Two-sided bounds on the ionization energies of XeO₃

XeO₃ has three equal bonds from Xe, spaced evenly about the z axis at the polar angle ∠OXez, one of them in the yz plane. It has Xe–O = 1.77 Å and ∠OXez = 68°. Ĥ is the Coulomb Hamiltonian of 8 electrons (42 more are frozen) in 7 orbitals: 8e⁴ 1a₂² 8a₁² of Hartree–Fock (RHF) in def2-TZVP (whose core potential replaces a further 28 electrons, not counted in the labels), and the span of their 3 most occupied MP2 natural virtuals. Its rounded integrals define a finite-basis problem, not the continuum one. Energies are in eV, with totals counted from E(RHF) = −552.472 Eh. The Fock levels are 8e −14.30, 1a₂ −14.19, 8a₁ −13.19, 9a₁ 6.21 and 9e 6.94. Percentages are uncertified weights of vectors in excitations i → a of the RHF determinant (only the largest are listed).

ψ is the lowest of 254 ¹A′ states (in Cs). Bound the vertical ionization energies I₁ ≤ I₂ ≤ …, counted within each symmetry, to ²A′ and ²A″ states of XeO₃⁺ in the same orbitals, with trial spaces of up to n + 1 holes and n particles (1h, 2h1p, …) and sharp floors under higher levels. Bounds are rounded outwards. Widths are taken from the printed bounds; other table entries, intermediate steps and diagnostics use unrounded values.

As exceptions, the intervals for I + ε and comparisons between bounds come from the printed numbers. In the tables, the Ritz value θ₁ is an upper bound, and so is rounded up.

A converged Temple bound fixes ψ's energy at −1.5393. Counted from there, Ritz values θ_j are upper bounds on I_j. Let W be the Gram matrix of their residuals, with W₁₁ = σ₁². Let β_m be level m + 1, rounded down after an untimed diagonalization and proved by a Cholesky factorization, so that I_(m+1) ≥ β_m. If θ_m < β_m, the eigenvalues of the m×m matrix θ_j δ_jk − W_jk/√((β_m − θ_j)(β_m − θ_k)) are lower bounds on I₁ to I_m (Lehmann; Temple for m = 1).

²A′ has 392 states, beginning with 95% 8a₁ hole, 94% 8e hole, 51% 1a₂² → 9a₁ and 76% 8e 8a₁ → 9a₁, and β₁ = 14.14, β₂ = 23.04 and β₃ = 23.08. The bare 8a₁ hole has θ = 13.186 + 1.539, and 5.0% of its variance is from 2h1p terms; its largest part is 26% 8e 1a₂ 8a₁ → 9a₁ 9e. At 3h2p, θ₁ = 13.337, θ₂ = 14.219, W₁₁ = 2.169, W₂₂ = 3.475 and |W₁₂| = 0. Temple gives I₁ ≥ 13.337 − 2.169/(14.14 − 13.337) ≈ 10.63. For m = 2 the diagonal is 13.337 − 2.169/9.703 = 13.11 and 14.219 − 3.475/8.821 = 13.83, so I₁ ≥ 13.11 and I₂ ≥ 13.82.
space | size | ms | θ₁ | σ₁ | I₁ ≥ (m = 1) | I₁ ≥ (m = 2) | I₁ ≥ (m = 3) | I₂ without β₁
1h | 2 | 0.4 | 14.73 | 6.63 | – | 8.97 | – | [9.44, 15.85]
2h1p | 26 | 0.5 | 14.60 | 6.22 | – | 10.01 | – | [11.72, 15.04]
3h2p | 122 | 0.9 | 13.34 | 1.47 | 10.63 | 13.11 | – | [13.82, 14.22]
4h3p | 270 | 3 | 13.33 | 1.20 | 11.56 | 13.17 | 5.34 | [14.074, 14.159]
5h4p | 366 | 5 | 13.2974 | 0.132 | 13.2765 | 13.2955 | 13.2955 | [14.1422, 14.1457]
6h5p | 390 | 7 | 13.2973 | 0.0838 | 13.2888 | 13.2964 | 13.2965 | [14.1449, 14.1452]
At 3h2p, m = 2 is 12 times as tight as Temple. At 4h3p, m = 3 is 4.5 times looser than Temple.

²A″ has 392 states, beginning with 92% 1a₂ hole, 94% 8e hole, 82% 1a₂ 8a₁ → 9a₁ and 76% 8e 8a₁ → 9a₁, and β₁ = 14.14, β₂ = 23.02 and β₃ = 23.08. The bare 1a₂ hole has θ = 14.191 + 1.539, and 39% of its variance is from 2h1p terms; its largest part is 19% 8e² → 9a₁. At 3h2p, Temple gives I₁ ≥ 13.770 − 2.135²/(14.14 − 13.770) ≈ 1.45.
space | size | ms | θ₁ | σ₁ | I₁ ≥ (m = 1) | I₁ ≥ (m = 2) | I₁ ≥ (m = 3) | I₂ without β₁
1h | 2 | 0.3 | 15.73 | 7.54 | – | 7.92 | – | [8.95, 15.85]
2h1p | 26 | 0.4 | 14.59 | 5.15 | – | 11.43 | – | [11.71, 15.04]
3h2p | 122 | 0.8 | 13.77 | 2.14 | 1.45 | 13.27 | – | [13.82, 14.22]
4h3p | 270 | 3 | 13.685 | 0.879 | 11.987 | 13.602 | −23.458 | [14.074, 14.159]
5h4p | 366 | 5 | 13.6717 | 0.226 | 13.5628 | 13.6661 | 13.6571 | [14.1422, 14.1457]
6h5p | 390 | 6 | 13.6709 | 0.0479 | 13.6660 | 13.6706 | 13.6706 | [14.1449, 14.1452]
At 3h2p, m = 2 is 25 times as tight as Temple. At 4h3p, m = 3 is 22 times looser than Temple.

The best bounds, including those from β, compare with Koopmans' theorem (ε is the Fock level, as rounded) as follows, for the distinct tabulated levels enclosed to within 2 eV:
state | largest part | I | width/I | Koopmans' −ε | I + ε
1 ²A′ | 95% 8a₁ hole | [13.2965, 13.2973] | 0.0060% | 13.19 | [0.1065, 0.1073]
1 ²A″ | 92% 1a₂ hole | [13.6706, 13.6709] | 0.0022% | 14.19 | [−0.5194, −0.5191]
2 ²A′ | 94% 8e hole | [14.1449, 14.1452] | 0.0021% | 14.30 | [−0.1551, −0.1548]